A Landau-level droplet of seven bosons at L = 43 with Coulomb repulsion: bounds from smaller clusters

Seven bosons in the plane are restricted to one Landau level, with orbitals of angular momentum 0, 1, 2, … and total angular momentum L = 43, which leaves 8,946 states. A pair of relative angular momentum m (even) has the energy V_m = (2m − 1)!!/(2m)!!, which is 1/r in the lowest level, scaled. Bound the least interaction energy E.

Bounds are rounded outwards (lower ones down, upper ones up), the certificate's constant down, and the first term of each S(x) up. Gaps come from the printed numbers.

The energy is Σ V_m n_m, where n_m ≥ 0 is the mean number of pairs with that m, so conditions on the n_m bound it from below. The m of the 21 pairs sum to 7/2 times the part of L that isn't in the centre of mass, so Σ m n_m ≤ 7·43/2 = 150.5, a mean m ≤ 43/6. The optimum, on the convex hull of V_m, is n₆ = 8.75 and n₈ = 12.25, with V₆ = 231/1024 and V₈ ≈ 0.1964, so E ≥ 8.75·(231/1024) + 12.25·0.1964 → 4.37.

The guiding-centre structure factor at wave number √x is a mean square. Averaged over directions, that says S(x) = 3.5 exp(x/2) + Σ n_m L_m(x) ≥ 0, with Laguerre's L_m. With the first term rounded up, that optimum has S(0.5) ≈ 4.5 + 8.75·(−0.504) + 12.25·(−0.498) ≈ −6.0. Imposing it at 19 points up to x = 5 gives 5.02, at n₂ ≈ 1.48, n₄ ≈ 12.41, n₁₂ ≈ 0.796 and n₁₄ ≈ 6.31 (rounded afterwards). The rounded certificate is V_m ≥ 0.3978 − 0.0172 m + 0.151 L_m(0.5) + 0.0108 L_m(1.2) for m = 0, 2, …, 42, so E ≥ 21·0.3978 − 0.0172·150.5 − 0.151·4.5 − 0.0108·6.38 ≥ 5.01. The unrounded certificate, which isn't printed, proves the stronger 5.02.

Clusters give another bound. Let e_k(M) be the least energy of k particles with angular momentum M. Any k of the seven have the same energy per pair as the whole, and a mean internal M ≤ 43(k − 1)/6, so the lower convex hull of e_k over all M ≤ 43 bounds that energy. Only M near the mean are listed, but the hull also takes in the others, bounded by diagonalization or by the hull for k − 1.
k = 3, mean M ≤ 43/3: for M = 10 to 19, e₃ ≥ 0.8102, 0.7854, 0.6984, 0.6984, 0.6811, 0.6234, 0.6234, 0.6119, 0.5682, 0.5682. The hull rests on M = 12 and 15, so E ≥ (21/3)·[(2/9)·0.6984 + (7/9)·0.6234] ≥ 4.48.
k = 4, mean M ≤ 43/2: for M = 17 to 26, e₄ ≥ 1.569, 1.5241, 1.4919, 1.3977, 1.3977, 1.3721, 1.348, 1.2702, 1.2702, 1.2504. The hull rests on M = 20 and 24, so E ≥ (21/6)·[(5/8)·1.3977 + (3/8)·1.2702] ≥ 4.72.

From above, the best single configuration, in the orbitals 0² 7⁴ 15¹ (exponents are occupations), has n₀, n₂, …, n₁₄ ≈ 2.71, 3.94, 5.59, 2.03, 1.41, 1.34, 1.15, 1.37 and, from all its unrounded n_m, E ≤ 7.26. Diagonalization gives 0.004, 5.81, 3.59, 2.80, 2.32, 1.93, 1.57, 1.24 and E ≤ 5.27, with one unit of L in the centre of mass.
bound | largest matrix | E ≥ | gap/5.27 | time
pairs | 1 | 4.37 | 17% | –
pairs and S(x) | 1 | 5.02 | 4.7% | 10 ms
k = 3 | 40 | 4.48 | 15% | 10 ms
k = 4 | 321 | 4.72 | 10% | 0.1 s

For L = 40 to 45, the best of these methods, rerun at each L, put E in [5.21, 5.77], [5.15, 5.70], [5.08, 5.27], [5.02, 5.27], [4.96, 5.23], [4.90, 5.17].